Orientation of FCdCl in 100 kV/cm and 6 GW/cm²

Treat FCdCl as a rigid linear rotor with B = 2.1 GHz. A static field of 100 kV/cm acts on its dipole of 0.6 D, and a nonresonant laser of 6 GW/cm², polarized along that field, acts on its polarizability anisotropy of 4.1 Å³ (B3LYP/def2-TZVPPD). The coupling is 0.5034 GHz per D·kV/cm and 0.3163 GHz per Å³·GW/cm². In units of B, rounded, with constants dropped and nuclear spin ignored,

H = J² − 14.4 cos θ − 3.71 cos²θ,

where θ is the angle between axis and field. The angular momentum J has projection M = 0 on the field. Bound the lowest energy E in this sector, and its ⟨cos θ⟩. All claims are about this model, not about experiment.

Bounds, including derived ones and the tabulated min U and max U, are rounded outwards (lower ones down, upper ones up). Slacks come from the printed numbers.

Put c = cos θ and write the state's θ dependence as f(c). Then H takes f to −(1 − c²)f″ + 2cf′ + (−14.4c − 3.71c²)f. Dropping the derivatives gives E ≥ −18.11, from c = 1. The field-free state f = 1 has ⟨c⟩ = 0 and ⟨c²⟩ = 1/3, so E ≤ −1.23.

For f = exp(∫W dc) the local energy is

U = −14.4c − 3.71c² + 2cW − (1 − c²)(W′ + W²),

and Barta's inequalities put E between its least and greatest values on [−1, 1]. The least is concave in W, so finding a good polynomial W is a convex problem.

W = 2.96 gives U = −8.7616 − 8.48c + 5.0516c², with minimum −12.320 at c = 0.84.

W = 3.379 − 0.427c gives U ≈ −10.99064 − 4.75633c + 6.24431c² − 2.88567c³ + 0.18233c⁴, with minima −12.2064 at c = 0.7 and −12.2060 at c = 1.

W = 3.5643 − 0.8149c + 0.211c² gives U ≈ −11.889334 − 1.884304c + 4.381338c² − 4.621208c³ + 2.123676c⁴ − 0.343888c⁵ + 0.044521c⁶, with minima −12.19116 at c = 0.51 and −12.19128 at c = 0.91.

In the table, Ritz's upper bound uses a polynomial f of one degree more than W. Degree 25 gives E ≤ −12.18861543, which is 11.0 below the field-free state's energy. Slack is the distance from min U up to that bound, relative to 11.0. The moments are those of the dual optimum, an uncertified distribution on the lowest points of U.

degree of W | min U | slack | max U | Ritz | ⟨c⟩ | ⟨c²⟩ | time
0 | −12.33 | 1.3% | 5 | −9.0 | 0.845 | 0.714 | 30 ms
1 | −12.207 | 0.17% | 4 | −11.47 | 0.840 | 0.727 | 50 ms
2 | −12.1913 | 0.024% | 2 | −12.07 | 0.840 | 0.729 | 70 ms
3 | −12.18922 | 0.0055% | 1 | −12.178 | 0.840 | 0.729 | 100 ms
5 | −12.188664 | 0.00044% | −2 | −12.188589 | 0.840 | 0.729 | 200 ms
7 | −12.1886226 | 6.5×10⁻⁵% | −4.1 | −12.18861541 | 0.840 | 0.729 | 400 ms

The state of degree 25 has ⟨c⟩ = 0.840 and ⟨c²⟩ = 0.729. Altogether −12.1886226 ≤ E ≤ −12.18861543, or about −25.60 GHz for FCdCl. Barta's lower bound is closer than Ritz's upper one at degree 0, 1, 2 and 3. The constant W = 14.4/2 would make U flat, and the bound exact, if the cos²θ coupling were W² ≈ 51.8 in place of 3.71.

E is concave in the coupling x = 14.4 of cos θ, with slope −⟨cos θ⟩. Lower bounds on either side (each from its own W), with the Ritz bound at x (rounded up), therefore enclose the slope. W of degree 0 gives E ≥ −4.14 at x = 4.4 and E ≥ −20.93 at 24.4, so (−4.14 + 12.18)/10 ≤ ⟨cos θ⟩ ≤ (−12.18 + 20.93)/10, or 0.804 ≤ ⟨cos θ⟩ ≤ 0.875. W of degree 1 gives E ≥ −9.708 at x = 11.4 and E ≥ −14.744 at 17.4, so (−9.708 + 12.188)/3 ≤ ⟨cos θ⟩ ≤ (−12.188 + 14.744)/3, or 0.826 ≤ ⟨cos θ⟩ ≤ 0.852. W of degree 7 gives E ≥ −12.10467 at x = 14.3 and E ≥ −12.27262 at 14.5, so (−12.10467 + 12.188615)/0.1 ≤ ⟨cos θ⟩ ≤ (−12.188615 + 12.27262)/0.1, or 0.83945 ≤ ⟨cos θ⟩ ≤ 0.84005. The mean dipole of FCdCl along the field is between 0.50367 and 0.50403 D.

Gaps and ratios use the printed bounds unless stated. Intermediate decimals and uncertified values are each rounded from full precision. The final lower bound is the table's at degree 7.